Order of two Bloch levels at Γ in a face-centred cubic lattice with space group F4₁32

A particle in the infinite continuum has H = −∇² + V, with

V = 4 C₁ + 0.6 C₂
C₁ = cos x cos y cos z + sin x sin y sin z
C₂ = cos 4x cos 2y − cos 4x cos 2z + cyclic

Lengths are in units of a/2π and energies of (2πħ/a)²/2m, for a cube of side a. Reciprocal vectors G = (h, j, l) have integer entries that are all even or all odd, and |G|² = h² + j² + l².

At Bloch vector k = (0, 0, 0), sector A is even under (x, y, z) → (−z, −x, y), and odd under (−y + π/2, −x + π/2, −z + π/2). Sector B is even under (−x + π/2, z + π/2, y + π/2) and (−z, −x, y). Bound their lowest levels, E_A and E_B, and Δ = E_B − E_A. “+ cyclic” adds the two images, under x → y → z → x, of all the terms before it in its sum.

Bounds are rounded outwards (lower ones down, upper ones up). Percentages and bounds on Δ come from the printed numbers.

Term by term V ≥ −(4×2 + 0.6×6) = −11.6, and subdividing the cell proves V ≥ v = −4.01.

Sector A has symmetrized waves of kinetic energy 3, 4, 11, …, of which seven are needed.

function | kinetic energy t | mean square
f₁ = cos x cos y cos z − sin x sin y sin z | 3 | 1/4
f₂ = cos 2x + cos 2y + cos 2z | 4 | 3/2
f₃ = cos 3x cos y cos z + sin 3x sin y sin z + cyclic | 11 | 3/4
f₄ = cos 2x cos 2y cos 2z | 12 | 1/8
f₅ = cos 5x cos 3y cos z + sin 5x sin y sin 3z + cyclic | 35 | 3/4
f₆ = sin 5x sin 3y sin z + cos 5x cos y cos 3z + cyclic | 35 | 3/4
f₇ = cos 6x cos 2y − cos 6x cos 2z + cyclic | 40 | 3/2

C₁f₁ = (1/4) f₂ + (1/4) f₄
C₂f₁ = (1/4) f₅ − (1/4) f₆
Vf₁ = f₂ + f₄ + 0.15 f₅ − 0.15 f₆
C₁f₂ = (3/2) f₁ + (1/2) f₃
C₂f₂ = (1/2) f₇
Vf₂ = 6 f₁ + 2 f₃ + 0.3 f₇

So f₁ has energy θ = 3, and squared couplings (after normalization) w₂ = 1²×6 = 6, w₄ = 1²/2 = 0.5, w₅ = 0.15²×3 = 0.0675 and w₆ = 0.15²×3 = 0.0675. Orthogonal to f₁ and f₂, H ≥ t + v ≥ 11 − 4.01 = 6.99. So E = 0.82 is a lower bound if the Schur complement of H − E on f₁ and f₂ is nonnegative. Each other function lowers that by at most the product of its couplings over t + v − E, which leaves 1/4 × [[a, b], [b, c]], with
a = 2.18 − 0.5/7.17 − 0.135/30.17 ≥ 2.105
c = 19.08 − 12/6.17 − 0.54/35.17 ≥ 17.119
b = 6
As a > 0 and ac ≥ b², E_A ≥ 0.82. From above, f₁ + u f₂ has energy (3 + 12 u + 24 u²)/(1 + 6 u²), and u = −0.33 gives E_A ≤ 1.01.

Sector B starts at t = 0, 3, 8, …, of which seven are needed.

function | t | mean square
g₁ = 1 | 0 | 1
g₂ = cos x cos y cos z + sin x sin y sin z | 3 | 1/4
g₃ = cos(2x + 2y) + cos(2x − 2y) + cyclic | 8 | 3
g₄ = sin 2x sin 2y sin 2z | 12 | 1/8
g₅ = cos 4x cos 2y − cos 4x cos 2z + cyclic | 20 | 3/2
g₆ = cos 5x cos 3y cos z − sin 5x sin y sin 3z + cyclic | 35 | 3/4
g₇ = sin 5x sin 3y sin z − cos 5x cos y cos 3z + cyclic | 35 | 3/4

C₁g₁ = g₂
C₂g₁ = g₅
Vg₁ = 4 g₂ + 0.6 g₅
C₁g₂ = (1/4) g₁ + (1/8) g₃ + (1/4) g₄
C₂g₂ = (1/4) g₆ + (1/4) g₇
Vg₂ = g₁ + 0.5 g₃ + g₄ + 0.15 g₆ + 0.15 g₇

Here θ = 0, and w₂ = 4²/4 = 4 and w₅ = 0.6²×(3/2) = 0.54. Keeping g₁ and g₂, with E = −1.17 below 8 − 4.01:
a = 1.17 − 0.54/17.16 ≥ 1.138
c = 1.0425 − 0.75/5.16 − 0.125/9.16 − 0.03375/32.16 ≥ 0.882
b = 1
As a > 0 and ac ≥ b², E_B ≥ −1.17. From above, g₁ + u g₂ has energy (2 u + 0.75 u²)/(1 + 0.25 u²), and u = −1 gives E_B ≤ −1.00.

So far −2.18 ≤ Δ ≤ −1.82, which already puts B lower. Now let P project on a sector's n functions of least kinetic energy, listed above or not. Ritz's upper bound ignores the rest. Schur's lower bound keeps the couplings to them, but lowers V to −4.01 among them. Aronszajn's lowers W = V + 4.01 ≥ 0 to WP(PWP)⁻¹PW, and also bounds the second level, which Temple's inequality needs.

sector | n | Ritz (upper) | Schur | Aronszajn | Temple | (upper − best lower)/splitting | time
A | 1 | 3.00 | −1.40 | −0.33 | −1.14 | 169% | 4 ms
A | 3 | 0.919 | 0.854 | 0.861 | 0.807 | 2.9% | 4 ms
A | 7 | 0.8790 | 0.8762 | 0.8762 | 0.8615 | 0.14% | 4 ms
A | 16 | 0.876504 | 0.876482 | 0.876482 | 0.876268 | 0.0011% | 5 ms
B | 1 | 0.00 | −2.58 | −2.01 | −2.33 | 102% | 4 ms
B | 3 | −1.069 | −1.108 | −1.107 | −1.191 | 1.9% | 4 ms
B | 7 | −1.080 | −1.102 | −1.102 | −1.165 | 1.1% | 5 ms
B | 16 | −1.098342 | −1.098369 | −1.098369 | −1.098639 | 0.0014% | 5 ms

Hence −1.974873 ≤ Δ ≤ −1.974824, and B is lower. Among all the levels at this k (uncertified), E_A is band 2 and E_B is band 1.

First-order perturbation theory gives Δ = −3. Second order gives 3 − 6/1 − 0.5/9 − 0.135/32 ≈ −3.060 for A, which is provably too low, by about 199% of |Δ|. For B it gives 0 − 4/3 − 0.54/20 ≈ −1.360, which is provably too low, by about 13% of |Δ|.

Against E_B ≈ −1.09837 (from a more precise calculation), at n = 7 the Ritz value, −1.08099, is 0.01738 too high and the Schur bound, −1.10197, is 0.00360 too low. The omitted part of the state has mean kinetic energy 21 and mean potential −0.5 (uncertified), where the bound assumes −4.01. Giving every omitted function the least of their kinetic energies, 20, makes the Schur bound −1.10276, which multiplies its error by 1.2. Using the floor −11.6 instead makes the Schur bound −1.11840, which multiplies its error by 5.6.